Lehmann's bounds on two ³E″ levels of two electrons on six charges 3/2 (triangular prism, R = 1.5 bohr)

Two electrons move in the continuum around fixed point charges: a right triangular prism with every edge R has X(1), X(2) and X(3) at its base, and X(4), X(5) and X(6) above them in that order, where R = 1.5. In atomic units Ĥ = h₁ + h₂ + 1/r₁₂, with h = −∇²/2 − (3/2)/r_X(1) − (3/2)/r_X(2) − (3/2)/r_X(3) − (3/2)/r_X(4) − (3/2)/r_X(5) − (3/2)/r_X(6). Energies omit the Coulomb energy among the centres, 9·(9/4)/1.5 + 6·(9/4)/2.1213 ≈ 19.864. The point group is D3h, with X(1) at (0.87, 0, −0.75) and the others placed by symmetry. In the sector ³E″ (transforming like xz), the levels are E₀ ≤ E₁ ≤ …, with each multiplet counted once. Enclose the lowest few together.

Energy bounds are rounded outwards (lower ones and ρ down, upper ones up), and certified gaps are rounded up. The height above E₀ and its percentage come from the printed bounds.

The states of h below −1.97 are counted by the eigenvalues above 1 of its Birman–Schwinger kernel. Expanding that in 1224 Sturmians, with a bound on the rest, shows that eigenvalue number 27 is at most 0.949, so there are only 26: 6×a₁′ + 3×a₂″ + 5×e′ + 3×e″ + a₂′. Gaussian orbitals |i⟩ approximate those, and 2×a₁′ + e′ more allow for correlation. Bounds on their residuals prove h ≥ Σ eᵢ|i⟩⟨i| − 1.97(1 − P), where P projects on all 30. These are the main ones used below, with their radius about the centre of charge and their e:

orbital | √⟨r²⟩ | e
1a₁′ | 1.07 | −6.536
1a₂″ | 1.30 | −5.468
1e′ | 1.33 | −5.199
1e″ | 1.51 | −4.214
2e′ | 1.7 | −3.464
3e′ | 2.5 | −2.770
2e″ | 2.2 | −2.560
3e″ | 2.9 | −2.229

Without repulsion a configuration has its bare energy, the sum of its e. A state with an electron outside P is only known to lie above −6.536 − 1.97 = −8.506, a ceiling on every bound from these orbitals. Bazley's projection restores part of the repulsion: by Cauchy–Schwarz, 1/r₁₂ is at least the operator that is (Q r₁₂ Q)⁻¹ on a set Q of configurations and 0 elsewhere, so that replacement lowers every level.

Alone in Q, a configuration is lifted by 1/⟨r₁₂⟩, which is less than its true ⟨1/r₁₂⟩, while the others stay at their bare energies. The lowest few are:

sector | configuration | bare | ⟨r₁₂⟩ | bare + 1/⟨r₁₂⟩ | ⟨1/r₁₂⟩
³E″ | 1a₁′ 1e″ | −6.536 − 4.214 = −10.750 | 1.763 | −10.18 | 0.643
³E″ | 1a₂″ 1e′ | −5.468 − 5.199 = −10.667 | 1.768 | −10.10 | 0.638
³E″ | 1e′ 1e″ | −5.199 − 4.214 = −9.413 | 2.134 | −8.94 | 0.526
³E″ | 1a₁′ 2e″ | −6.536 − 2.560 = −9.096 | 2.313 | −8.66 | 0.505
³E″ | 1a₂″ 2e′ | −5.468 − 3.464 = −8.932 | 2.046 | −8.44 | 0.566
³E″ | 1a₁′ 3e″ | −6.536 − 2.229 = −8.765 | 2.908 | −8.42 | 0.407
³E″ | 1a₂″ 3e′ | −5.468 − 2.770 = −8.238 | 2.627 | −7.86 | 0.452

That projection supplies a ρ ≤ Eₙ. Take the lowest n Ritz functions ψ of K correlated Gaussians, with upper bounds λ and residuals r = (Ĥ − λ)ψ. If their matrix of (Ĥ − x)(Ĥ − ρ) has k negative eigenvalues, then at least k levels lie between x and ρ, so Eₙ₋ₖ > x. That is Lehmann's bound. Even with half its kinetic energy, h is certified to stay above −7.8. So with T the electrons' kinetic energy and any s > 0, Ĥ + c ≥ (T + s)/2 for c = 15.6 + s/2. Dividing the product by Ĥ + c gives a weighted bound, in which (ρ + c)μ takes the place of ‖r‖² when x is near λ, for a certified μ ≥ 2⟨r|(T + s)⁻¹|r⟩. For comparison, "one by one" estimates the gap from applying that to single functions from the top down, each taking as its ρ the better of the result for the level above and Bazley's bound on it.

³E″ has 8·3 (a₁′⊗e″) + 3·6 (a₂″⊗e′) + 6·3 (e′⊗e″) + 3·1 (e″⊗a₂′) = 63 configurations. With Q made from the lowest orbitals:

orbitals | size of Q | E₀ ≥ | E₁ ≥ | E₂ ≥
4 | 1 | −10.750 | −10.102 | −9.413
6 | 3 | −10.185 | −10.097 | −9.096
8 | 5 | −10.178 | −10.087 | −9.096
13 | 12 | −10.176 | −10.070 | −9.096
19 | 28 | −10.165 | −10.068 | −8.928
26 | 51 | −10.158 | −10.064 | −8.924
27 | 54 | −10.158 | −10.064 | −8.924
30 | 63 | −10.157 | −10.061 | −8.924

Take n = 2, ρ = −8.924, s = 2 and c = 16.6. In brackets is each Ritz value's gap to its weighted lower bound, with both rounded outwards:

K | λ₀ | λ₁ | seconds
2 | −9.819 (2.661) | −9.799 (2.272) | 0.3
4 | −10.018 (1.102) | −9.939 (1.080) | 0.7
8 | −10.094 (0.519) | −9.997 (0.421) | 1.7
16 | −10.117 (0.173) | −10.026 (0.163) | 4.6
32 | −10.126 (0.038) | −10.035 (0.039) | 15
64 | −10.1285 (0.0080) | −10.0376 (0.0072) | 56

At K = 64, the certified gaps compare with the estimates from the matrix's diagonal alone:

level | ‖r‖²/(ρ − λ) | unweighted gap | μ(ρ + c)/(ρ − λ) | weighted gap | one by one
E₀ | 0.525/1.2045 ≈ 0.44 | 0.44 | 0.00123·7.676/1.2045 ≈ 0.0078 | 0.0080 | 0.096
E₁ | 0.439/1.1136 ≈ 0.39 | 0.40 | 0.00103·7.676/1.1136 ≈ 0.0071 | 0.0072 | 0.0071

level | leading configurations (uncertified) | best enclosure | height above E₀
E₀ | 1a₁′ 1e″ 93%, 1a₂″ 1e′ 6% | [−10.1365, −10.1285] | —
E₁ | 1a₂″ 1e′ 93%, 1a₁′ 1e″ 6% | [−10.0448, −10.0376] | [0.0837, 0.0989] (±8.3%)